The monomer–dimer gas on the stacked Lieb lattice with two types of bond

The infinite stacked Lieb lattice has sites A, B and C in each cell (r₁,r₂,r₃). With a bare letter meaning cell 0, the bonds of type 1 are the translates of A–B, A–B(−1,0,0), A–C, A–C(0,−1,0), B–B(0,0,1) and C–C(0,0,1); those of type 2 are the translates of A–A(0,0,1). Dimers cover bonds, no two sharing a site, with activity 2z on type 1 and z on type 2, where z = 1/2. Bound the pressure p = lim (ln Z)/N per site.

Bounds are rounded outwards (lower ones down, upper ones up). Gaps and percentages come from the printed numbers.

By Heilmann–Lieb the matching polynomial's roots are real, with squares x ≤ 4×9 = 36, as a path continues along bonds of total weight at most 9. So p is the mean of g(x) = ½ ln(1 + (1/2)x), whose derivatives alternate in sign. By Godsil, ⟨xᵏ⟩ counts closed walks of length 2k on the tree of self-avoiding paths, each outward step weighted by its activity over z.

From A, the paths of 1, 2, … steps weigh 10, 66, 434, 2898, 19218, and the closed walks of 2, 4, … steps 10, 10² + 4×2×6 + 2×9 = 166, 10³ + 2×10×66 + 4×2×6² + 2×9² + 434 = 3204, then 66726 and 1455916.
From B or C, the paths of 1, 2, … steps weigh 8, 56, 392, 2568, 17032, and the closed walks of 2, 4, … steps 8, 8² + 2×2×8 + 2×2×6 = 120, 8³ + 2×8×56 + 2×2×8² + 2×2×6² + 392 = 2200, then 44528 and 955160.
With four rings of 4 bonds per cell, of total weight 32, the mean first departs from that on the tree of all non-reversing paths at k = 4: 156038/3 − 8×32/3 = 155782/3.

For k = 0, 1, …, the moments mₖ = ⟨xᵏ⟩ begin 1, 26/3, 406/3, 7604/3, 155782/3, 3366236/3, 75348508/3, 576421304. The means of (36 − x)xᵏ begin 82/3, 530/3, 7012/3, 117962/3, 2241916/3, 45835988/3.

A Gauss, Radau or Lobatto rule replaces the spectrum by a few weighted nodes with the same moments up to order K, fixing none, one or both ends of x's range as nodes. The others are the roots of a polynomial that is orthogonal under the weight which vanishes at those ends. The rule integrates a Hermite interpolant of g, whose remainder has one sign, so rules with a node at 0 give lower bounds and the others upper bounds.
K = 1: Lobatto gives (41/54) g(0) + (13/54) g(36), so p ≥ 0.354.
   Gauss gives g(26/3), so p ≤ 0.837.
K = 2: Radau gives (271/609) g(0) + (338/609) g(203/13), so p ≥ 0.603.
   Radau gives 0.9254 g(265/41) + (271/3633) g(36) ≈ 0.6675 + 0.1098, so p ≤ 0.778.
K = 3: Lobatto gives 0.38833 g(0) + 0.58645 g(3506/265) + 0.025218 g(36) ≈ 0 + 0.595 + 0.037, so p ≥ 0.632.
   Gauss, from the roots of 271x² − 6128x + 16434, gives 0.6610 g(3.109) + 0.3390 g(19.50) ≈ 0.310 + 0.403, so p ≤ 0.713.
K = 4: Radau, from the roots of 913x² − 26753x + 150741, gives 0.28155 g(0) + 0.49130 g(7.612) + 0.22715 g(21.69) ≈ 0 + 0.3856 + 0.2807, so p ≥ 0.666.
   Radau, from the roots of 389x² − 7879x + 17661, gives 0.6069 g(2.567) + 0.3846 g(17.69) + 0.008486 g(36) ≈ 0.251 + 0.440 + 0.012, so p ≤ 0.703.
K = 5: Lobatto, from the roots of 158949x² − 4298404x + 21491447, gives 0.2579 g(0) + 0.47328 g(6.621) + 0.26595 g(20.42) + 0.0028350 g(36) ≈ 0 + 0.346 + 0.321 + 0.004, so p ≥ 0.671.
   Gauss, from the roots of 54567x³ − 1966238x² + 17314867x − 22273794, gives 0.4714 g(1.546) + 0.3662 g(11.47) + 0.16238 g(23.019) ≈ 0.1350 + 0.3492 + 0.2051, so p ≤ 0.690.

Gaps are relative to the last row's midpoint, p ≈ 0.682, and K = 9 is skipped.
K | p ≥ | p ≤ | gap/p
6 | 0.6782 | 0.6873 | 1.3%
7 | 0.6793 | 0.6840 | 0.69%
8 | 0.6810 | 0.6835 | 0.37%
10 | 0.68180 | 0.68247 | 0.098%
11 | 0.68188 | 0.68224 | 0.053%
These rules and 11 exact moments took 0.6 s. The Mayer series begins 13/6 − 203/24 + 1901/36 − 77891/192 ≈ −359.2, with growing terms. Over a range of z, K = 8 gives:
z | p ≥ | p ≤
1/8 | 0.314211 | 0.314237
1/4 | 0.47777 | 0.47811
1/2 | 0.6810 | 0.6835
1 | 0.9168 | 0.9267
2 | 1.175 | 1.203
5 | 1.539 | 1.608

The covered share of the sites is ρ = ⟨zx/(1 + zx)⟩. Its derivatives in x alternate too, and the rules without the top node are Padé approximants. These are the first few.
ρ ≤ 26z/(3 + 26z) = 0.8125
ρ ≥ 338z/(39 + 609z) ≥ 0.4919
ρ ≤ (7046z + 49302z²)/(813 + 18384z + 49302z²) ≤ 0.7098
ρ ≥ (23738z + 324900z²)/(2739 + 80259z + 452223z²) ≥ 0.5970
ρ ≤ (1418742z + 28967986z² + 66821382z³)/(163701 + 5898714z + 51944601z² + 66821382z³) ≤ 0.6668
K = 11 gives 0.6415 ≤ ρ ≤ 0.6438. The Bethe approximation, which ignores rings, gives p ≈ 0.68155, and that lies 0.048% of p below the lower bound.